A one-dimensional cluster A₃B₂ with contact forces

The real line holds three bosons A of mass 1 and two bosons B of mass 1. H = Σpᵢ²/2mᵢ + Σgᵢⱼδ(xᵢ − xⱼ) over ten pairs (ħ = 1), where g(AA) = −2, g(AB) = −4 and g(BB) = −3. Is A₃B₂ stable, and where is the bottom E of its spectrum?

Decimal bounds, including those on the margin of stability, are rounded outwards (lower ones down, upper ones up). Percentages come from the printed bounds.

A pair of reduced mass μ has the cusp exp(−κ|x|), with κ = −μg: κ(AA) = 2 × 1/2 = 1, κ(AB) = 4 × 1/2 = 2 and κ(BB) = 3 × 1/2 = 3/2. So A₂ is bound at −½ × 1 × 2 = −1, AB is bound at −½ × 2 × 4 = −4 and B₂ is bound at −½ × 3/2 × 3 = −9/4.

Hall–Post: the internal kinetic energy is the sum of the pairs' relative ones with weights (mᵢ + mⱼ)/5, and each weight divides that pair's energy. That gives E ≥ −3 × 1/(2/5) − 6 × 4/(2/5) − (9/4)/(2/5) = −585/8 = −73.1250.

Barta: E is at least the least Hψ/ψ of any positive ψ. The product ψ of the ten cusps cancels every δ, and decays in each gap at the rate a = Σκ of the pairs spanning it. With vᵢ = −∂ᵢ ln ψ/mᵢ, the six orderings up to reflection have
ordering | a | v | Hψ/ψ = −Σ½mv² | probability
AAABB | 6, 10, 12, 15/2 | −6, −4, −2, 9/2, 15/2 | −18 − 8 − 2 − 81/8 − 225/8 = −265/4 | 361/2359
AABAB | 6, 10, 19/2, 15/2 | −6, −4, 1/2, 2, 15/2 | −18 − 8 − 1/8 − 2 − 225/8 = −225/4 | 456/2359
AABBA | 6, 10, 19/2, 6 | −6, −4, 1/2, 7/2, 6 | −18 − 8 − 1/8 − 49/8 − 18 = −201/4 | 570/2359
ABAAB | 6, 19/2, 19/2, 15/2 | −6, −7/2, 0, 2, 15/2 | −18 − 49/8 − 2 − 225/8 = −217/4 | 480/2359
ABABA | 6, 19/2, 19/2, 6 | −6, −7/2, 0, 7/2, 6 | −18 − 49/8 − 49/8 − 18 = −193/4 | 300/2359
BAAAB | 15/2, 19/2, 19/2, 15/2 | −15/2, −2, 0, 2, 15/2 | −225/8 − 2 − 2 − 225/8 = −241/4 | 192/2359
The least value, in AAABB, proves E ≥ −265/4 = −66.2500. The probabilities go as 1/Πa, halved for ABABA and BAAAB with no separate mirror image, and averaging gives E ≤ −521167/9436 ≤ −55.2317.

The v need not be a gradient. Squaring ∂ᵢ + mᵢvᵢ proves E ≥ −max Σ½mv² whenever the separation speeds of two neighbours, before and after their exchange, add up to at least −2g: 4 for AA, 8 for AB and 6 for BB. The optimum rounds to this, with v reversed and negated in mirror images.
ordering | v | Σ½mv²
AAABB | −5.62, −3.62, −1.62, 3.94, 6.94 | 55.5002
AABAB | −5.99, −3.99, 0.15, 2.59, 7.25 | 55.54665
AABBA | −6.16, −4.16, 0.33, 3.33, 6.67 | 55.46895
ABAAB | −6.36, −3.54, 0.32, 2.32, 7.25 | 55.51425
ABABA | −6.58, −3.51, 0, 3.51, 6.58 | 55.6165
BAAAB | −7.18, −2, 0, 2, 7.18 | 55.5524
In AABBA, for instance, AA has 2 × 2 = 4, AB has 4.49 + 3.51 = 8 with ABABA, BB has 2 × 3 = 6 and BA has 3.34 + 4.66 = 8 with AABAB. Hence E ≥ −55.6165.

For an upper bound, let the rate in a gap depend freely on the two groups that it separates: a = 6.2 for A–A₂B₂, 7.3 for B–A₃B, 10 for A₂–AB₂, 9.7 for AB–A₂B and 11.4 for B₂–A₃.
ordering | probability | v | Σ½mv² | contacts Σga
AAABB | 0.1667 | −6.2, −3.8, −1.4, 4.1, 7.3 | 62.47 | −12.4 − 20 − 45.6 − 21.9 = −99.9
AABAB | 0.1959 | −6.2, −3.8, 0.3, 2.4, 7.3 | 56.01 | −12.4 − 40 − 38.8 − 29.2 = −120.4
AABBA | 0.2307 | −6.2, −3.8, 0.3, 3.5, 6.2 | 51.83 | −12.4 − 40 − 29.1 − 24.8 = −106.3
ABAAB | 0.2020 | −6.2, −3.5, 0, 2.4, 7.3 | 54.87 | −24.8 − 38.8 − 19.4 − 29.2 = −112.2
ABABA | 0.1189 | −6.2, −3.5, 0, 3.5, 6.2 | 50.69 | −24.8 − 38.8 − 38.8 − 24.8 = −127.2
BAAAB | 0.0858 | −7.3, −2.4, 0, 2.4, 7.3 | 59.05 | −29.2 − 19.4 − 19.4 − 29.2 = −97.2
The unrounded entries give E ≤ −55.3715, and sums of 3, 8 and 24 such functions, with identical particles told apart and then symmetrized, give −55.4083, −55.4277 and −55.4372 (3.9 s).

Against E ≤ −55.4372, relative gaps are 32% for Hall–Post, 20% for Barta and 0.16% for the unrounded v, whose bound is −55.5232 (8 ms). Uncertified, the optimum's multipliers (and the trial state) give probability 0.217 (0.223) to AABBA, 0.202 (0.203) to ABAAB and 0.200 (0.200) to AABAB, the trial state's three likeliest orderings, while ⟨δ⟩ is 2.93 (2.97) for AA, 3.47 (3.45) for AB and 3.43 (3.42) for BB.

The same bound on the fragments gives thresholds of at least −31.0189 for A + A₂B₂, at least −23.4400 for B + A₃B, at least −15.4912 for AB + A₂B, at least −14.5414 for A₂ + AB₂ and −25/4 for B₂ + A₃. So A₃B₂ is stable, by at least 24.4183, or about 44% of |E|.